Borromean windows of AABB and its parts, in hollow wells

Particles move in the three-dimensional continuum at zero total momentum, with H = Σkᵢpᵢ² + gΣxᵢⱼ v(rᵢⱼ), p = −i∇ and v(r) = −r exp(−r). Here k = ħ²/2m is 1 for A and 1/3 for B, and x is 0.75 for AA, 1 for AB and 0.4 for BB. Like particles are bosons. For AAB, ABB and AABB, numbered as written, bound the critical g above which H has negative spectrum. Which can be bound while none of their parts is?

Bounds are rounded outwards (lower ones down, upper ones up), which can only narrow a proved window. The table's ratios come from the printed bounds, and are also rounded outwards.

Counting nodes at zero energy shows that p² + gv first binds at g₀ ∈ [0.67668, 0.67669]. So a pair binds at g₀(kᵢ + kⱼ)/x, which is in [1.8044, 1.8046] for AA, [0.9022, 0.9023] for AB and [1.1278, 1.1279] for BB.
If the kinetic energy T is at least Σaᵢⱼpᵢⱼ², with each pᵢⱼ conjugate to rᵢⱼ, then H ≥ 0 for g ≤ g₀ min(a/x). The naive shares (kᵢ + kⱼ)/(number of bodies − 1) drop each pair's overall motion, and Hall and Post's (kᵢ + kⱼ)(mᵢ + mⱼ)/Σm do not. Better still, take a simplex with squared edges Dᵢⱼ, put (Dⱼₗ − Dᵢₗ)/2Dᵢⱼ of each spectator's pₗ into pᵢⱼ, match T whenever pᵢ = −pⱼ and the rest vanish, and tune D until a is nearly proportional to x. Shares and their equations are exact rationals, used unrounded, and decimals of a/x are rounded down. In the other direction, a trial state has negative energy above g = ⟨T⟩/⟨−Σxv⟩.

AAB. For AA and AB, the naive a/x = (4/3, 2/3) gives 0.4511, and Hall and Post's (16/15, 16/15) gives 0.7217. Edges D₁₂ = 3 and D₁₃ = 2 give p₁₂ = (p₁ − p₂)/2 and p₁₃ = (p₁ − p₃)/2 − (1/4)p₂. Matching needs
a₁₂ + (9/8) a₁₃ = 2
(1/4) a₁₂ + (17/16) a₁₃ = 4/3
so T = (4/5) p₁₂² + (16/15) (p₁₃² + p₂₃²). Now a/x ≥ (16/15, 16/15), and nothing binds up to 0.7217. A Gaussian with ⟨r²⟩ ≈ (44.5, 30.1) has ⟨T⟩ ≤ 0.1998 and ⟨Σxv⟩ ≤ −0.1872, so its energy is negative from g = 1.0674.

ABB. For AB and BB, the naive a/x = (2/3, 5/6) gives 0.4511, and Hall and Post's (16/21, 10/7) gives 0.5155. Edges D₁₂ = 21 and D₂₃ = 17 give p₁₂ = (p₁ − p₂)/2 − (2/21)p₃ and p₂₃ = (p₂ − p₃)/2. Matching needs
1.3543 a₁₂ + (1/4) a₂₃ ≈ 1.333
0.3277 a₁₂ + a₂₃ ≈ 0.6667
so T ≈ 0.9169 (p₁₂² + p₁₃²) + 0.3662 p₂₃². Now a/x ≥ (0.9169, 0.9155), and nothing binds up to 0.6195. A Gaussian with ⟨r²⟩ ≈ (33.7, 27.9) has ⟨T⟩ ≤ 0.1520 and ⟨Σxv⟩ ≤ −0.1661, so its energy is negative from g = 0.9152.

AABB. For AA, AB and BB, the naive a/x = (8/9, 4/9, 5/9) gives 0.3007, and Hall and Post's (2/3, 2/3, 5/4) gives 0.4511. Edges D₁₂ = 81, D₁₃ = 58 and D₃₄ = 41 give p₁₂ = (p₁ − p₂)/2, p₁₃ = (p₁ − p₃)/2 − (23/116)p₂ − (17/116)p₄ and p₃₄ = (p₃ − p₄)/2. Matching needs
a₁₂ + 1.9504 a₁₃ ≈ 2
(1/4) a₁₂ + 1.5117 a₁₃ + (1/4) a₃₄ ≈ 1.333
0.4997 a₁₃ + a₃₄ ≈ 0.6667
so T ≈ 0.5540 p₁₂² + 0.7414 (p₁₃² + p₁₄² + p₂₃² + p₂₄²) + 0.2962 p₃₄². Now a/x ≥ (0.7387, 0.7413, 0.7404), and nothing binds up to 0.4998. A Gaussian with ⟨r²⟩ ≈ (44.6, 32.5, 23.9) has ⟨T⟩ ≤ 0.2611 and ⟨Σxv⟩ ≤ −0.3522, so its energy is negative from g = 0.7414.

Sums of correlated Gaussians (their number and time in brackets) give upper bounds. The last column is the critical g relative to the g at which one of the cluster's pairs first binds, so it is at most 1.
cluster | critical g ≥ | ≤, small basis | ≤, large basis | ratio
AAB | 0.7217 | 0.8475 (8, 0.2 s) | 0.8422 (32, 1.6 s) | [0.799, 0.934]
ABB | 0.6195 | 0.7441 (8, 0.2 s) | 0.7405 (32, 2.5 s) | [0.686, 0.821]
AABB | 0.4998 | 0.6336 (10, 0.6 s) | 0.6313 (48, 17 s) | [0.553, 0.700]
AAB is bound with no bound part for 0.8422 < g ≤ 0.9022. ABB is bound with no bound part for 0.7405 < g ≤ 0.9022. AABB has negative spectrum before any pair does, but ABB is only excluded up to 0.6195, so which of them binds first is undecided.